Free energy of the three-state Potts ferromagnet on a two-dimensional net with coordination 5, 6 and 7

The infinite net has sites A, B and C in each cell (x,y). The bonds are A–A(0,1), A–B, A–B(0,−1), A–B(0,1), A–C(−1,−1), A–C(−1,1), B–C, B–C(0,−1), B–C(0,1) and their translates, where a bare letter means cell 0. Each site has one of the colours a, b, c, and δᵢⱼ is 1 for equal colours and 0 otherwise. The Boltzmann weight has a factor (3/2)^δᵢⱼ for each bond. Z sums these weights on a box of N sites with free boundaries. Bound p = lim (ln Z)/N, which is −βf per site.

Bounds are rounded outwards (lower ones down, upper ones up). Gaps and percentages come from the printed numbers.

The best product state found is uniform. By Gibbs–Bogoliubov, p is at least any state's entropy plus its mean log weight, here ln 3 + ln(3/2), so p ≥ 1.5040.

Order the sites by y, then x, then letter, and write the weight as a product of one factor W per site, which depends on that site and on a few earlier ones, its shield. Summing over the last site turns its W into a number R(shield), and so on backwards, so each site multiplies Z by between min R and max R. Moving a positive factor from some sites in one W to their translates in another leaves p unchanged, and can make R more even. Each site is numbered 0, and its shield 1, 2, … is the first k of its list.
A: B(0,−1), A(0,−1), C(−1,−1), C(−1,0), C(0,−1), B(−1,0), A(1,−1), A(−1,0)
B: A, C(0,−1), A(0,−1), A(1,−1), C(−1,0), B(0,−1), B(1,−1), C(1,−1)
C: B, A(1,−1), B(0,−1), A, B(1,−1), C(0,−1), C(1,−1), C(−1,0)
Shield states are listed up to permuting the colours.

With nothing moved, only the sites that interact with site 0 matter.
A: W = (3/2)^(δ₀₁ + δ₀₂ + δ₀₃), so R(aaa) = 27/8 + 2 = 43/8, R(aab) = R(aba) = R(abb) = 9/4 + 3/2 + 1 = 19/4, R(abc) = 3×3/2 = 9/2.
B: W = (3/2)^(δ₀₁ + δ₀₂ + δ₀₃), so R(aaa) = 27/8 + 2 = 43/8, R(aab) = R(aba) = R(abb) = 9/4 + 3/2 + 1 = 19/4, R(abc) = 3×3/2 = 9/2.
C: W = (3/2)^(δ₀₁ + δ₀₂ + δ₀₃), so R(aaa) = 27/8 + 2 = 43/8, R(aab) = R(aba) = R(abb) = 9/4 + 3/2 + 1 = 19/4, R(abc) = 3×3/2 = 9/2.
Hence 9/2 × 9/2 × 9/2 ≤ e^(3p) ≤ 43/8 × 43/8 × 43/8, and 1.504 ≤ p ≤ 1.682.

At k = 3, move factors from 1,2 of A to 0,1 of B and 1,3 of B to 0,2 of A.
A: W = (3/2)^(δ₀₁ + δ₀₂ + δ₀₃) · (9/10)^(−δ₀₂ + δ₁₂), so R(aaa) = 27/8 + 2×9/10 = 207/40, R(aab) = 9/4 + 27/20 + 9/10 = 9/2, R(aba) = 9/4 + 5/3 + 1 = 59/12, R(abb) = 3/2 + 5/2 + 1 = 5, R(abc) = 2×3/2 + 5/3 = 14/3.
B: W = (3/2)^(δ₀₁ + δ₀₂ + δ₀₃) · (10/9)^(δ₀₁ − δ₁₃), so R(aaa) = 27/8 + 2×9/10 = 207/40, R(aab) = 5/2 + 3/2 + 1 = 5, R(aba) = 9/4 + 27/20 + 9/10 = 9/2, R(abb) = 5/3 + 9/4 + 1 = 59/12, R(abc) = 5/3 + 2×3/2 = 14/3.
C: W = (3/2)^(δ₀₁ + δ₀₂ + δ₀₃), so R(aaa) = 27/8 + 2 = 43/8, R(aab) = R(aba) = R(abb) = 9/4 + 3/2 + 1 = 19/4, R(abc) = 3×3/2 = 9/2.
Hence 9/2 × 9/2 × 9/2 ≤ e^(3p) ≤ 207/40 × 207/40 × 43/8, and 1.504 ≤ p ≤ 1.657.

At k = 4, move factors from 2,3 of A to 0,4 of A; 1,2 of A to 0,1 of B; 1,3 of B to 0,2 of A; 2,3 of B to 0,4 of C and 1,2 of C to 0,4 of B.
A: W = (3/2)^(δ₀₁ + δ₀₂ + δ₀₃) · (12/11)^(δ₀₂ + δ₀₄ − δ₁₂ − δ₂₃), so R(aaaa) = 91/18, R(aaab) = 1397/288, R(aaba) = R(abbb) = 1253/264, R(aabb) = R(abba) = 14/3, R(aabc) = R(abbc) = 9/4 + 11/8 + 1 = 37/8, R(abaa) = 27/11 + 18/11 + 1 = 56/11, R(abab) = 2437/484, R(abac) = 219/44, R(abca) = R(abcc) = 105/22, R(abcb) = 579/121.
B: W = (3/2)^(δ₀₁ + δ₀₂ + δ₀₃) · (12/11)^(δ₀₁ − δ₁₃) · (13/14)^δ₂₃ · (19/18)^δ₀₄, so R(aaaa) = 5.010, R(aaab) = 4.884, R(aaba) = 2.591 + 1.500 + 1 = 5.091, R(aabb) = 5.038, R(aabc) = 5.010, R(abaa) = 4.667, R(abab) = 4.618, R(abac) = 4.593, R(abba) = 4.622, R(abbb) = 4.653, R(abbc) = 1.5195 + 2.0893 + 0.9802 = 4.589, R(abca) = 4.727, R(abcb) = R(abcc) = 4.720.
C: W = (3/2)^(δ₀₁ + δ₀₂ + δ₀₃) · (14/13)^δ₀₄ · (18/19)^δ₁₂, so R(aaaa) = 1701/494 + 2×18/19 = 2637/494, R(aaab) = 5103/988, R(aaba) = 1152/247, R(aabb) = 2277/494, R(aabc) = 81/38 + 27/19 + 252/247 = 2259/494, R(abaa) = R(abbb) = 64/13, R(abab) = R(abba) = 253/52, R(abac) = R(abbc) = 251/52, R(abca) = R(abcb) = R(abcc) = 60/13.
Hence, rounding outwards, 37/8 × 4.588 × 2259/494 ≤ e^(3p) ≤ 56/11 × 5.091 × 2637/494, and 1.525 ≤ p ≤ 1.644.

At k = 5, move factors from 2,3 of A to 0,4 of A; 1,2 of A to 0,1 of B; 1,3 of A to 0,5 of B; 1,2 of B to 0,5 of A; 1,3 of B to 0,2 of A; 2,3 of B to 0,4 of C and 1,2 of C to 0,4 of B.
A: W = (3/2)^(δ₀₁ + δ₀₂ + δ₀₃) · (14/13)^(δ₀₂ + δ₀₄ + δ₀₅ − δ₁₂ − δ₂₃) · (15/16)^δ₁₃. The 41 sums run from R(aaabc) = 2.9381 + 2×0.8705 ≈ 4.679 to R(aaaaa) = 3.4075 + 2×0.8084 ≈ 5.024.
B: W = (3/2)^(δ₀₁ + δ₀₂ + δ₀₃) · (14/13)^(δ₀₁ − δ₁₂ − δ₁₃) · (16/15)^(δ₀₅ − δ₂₃) · (20/19)^δ₀₄. The 41 sums run from R(aaabc) = 2.938 + 0.851 + 0.862 = 4.651 to R(aaaaa) = 3.2989 + 2×0.8084 ≈ 4.916.
C: W = (3/2)^(δ₀₁ + δ₀₂ + δ₀₃) · (16/15)^δ₀₄ · (19/20)^δ₁₂. The 41 sums run from R(aabca) = 2.138 + 1.425 + 1.013 = 4.576 to R(aaaaa) = 3.420 + 2×0.950 = 5.320.
Hence, rounding outwards, 4.679 × 4.651 × 4.575 ≤ e^(3p) ≤ 5.025 × 4.916 × 5.320, and 1.533 ≤ p ≤ 1.627.

Next, arbitrary moved factors are optimized for each side separately, the lower one by a local search. The upper bound is then the Markov entropy decomposition, which replaces the entropy per site by that of a site given its shield. Gaps are relative to Δ = p − 1.5041, the gain over uniformly random states, which is 0.0661 at the midpoint of the best bounds.
k | shield states | p ≥ | p ≤ | gap/Δ | time
3 | 15 | 1.518 | 1.648 | 197% | 0.1 s
4 | 42 | 1.533 | 1.621 | 133% | 0.1 s
5 | 123 | 1.547 | 1.599 | 79% | 0.2 s
6 | 366 | 1.561 | 1.582 | 32% | 0.2 s
7 | 1,095 | 1.565 | 1.577 | 18% | 0.6 s
8 | 3,282 | 1.5676 | 1.5728 | 7.9% | 8 s

Adding B(−1,0) for A, B(0,−1) for B and C(0,−1) for C at k = 6 divides the gap by 2.5, while adding C(−1,0) for A, A(1,−1) for B and A for C at k = 4 removes 32% of it. The Bethe approximation, 1.5611, lies 9.8% of Δ below the best lower bound. At k = 6, the upper bound is 1.682 with nothing moved, no better with one-site factors, 1.586 with pairs and 1.582 with triples, as with all factors.

The local distribution that attains the k = 8 upper bound has, uncertified, ⟨δᵢⱼ⟩ = 0.472, against 0.333 in the product state. With the weight (3/2)^(δᵢⱼ) changed to w^(δᵢⱼ), w = 15/11 gives p ≤ 1.4457 and w = 33/20 gives p ≤ 1.7189. As p is convex in ln w, with slope 3⟨δᵢⱼ⟩, chords to p ≥ 1.5676 prove 0.42 ≤ ⟨δᵢⱼ⟩ ≤ 0.53, averaged over bonds. For the entropy s = p − 3⟨δᵢⱼ⟩ ln(3/2) that means 0.92 ≤ s ≤ 1.07, out of ln 3 = 1.099.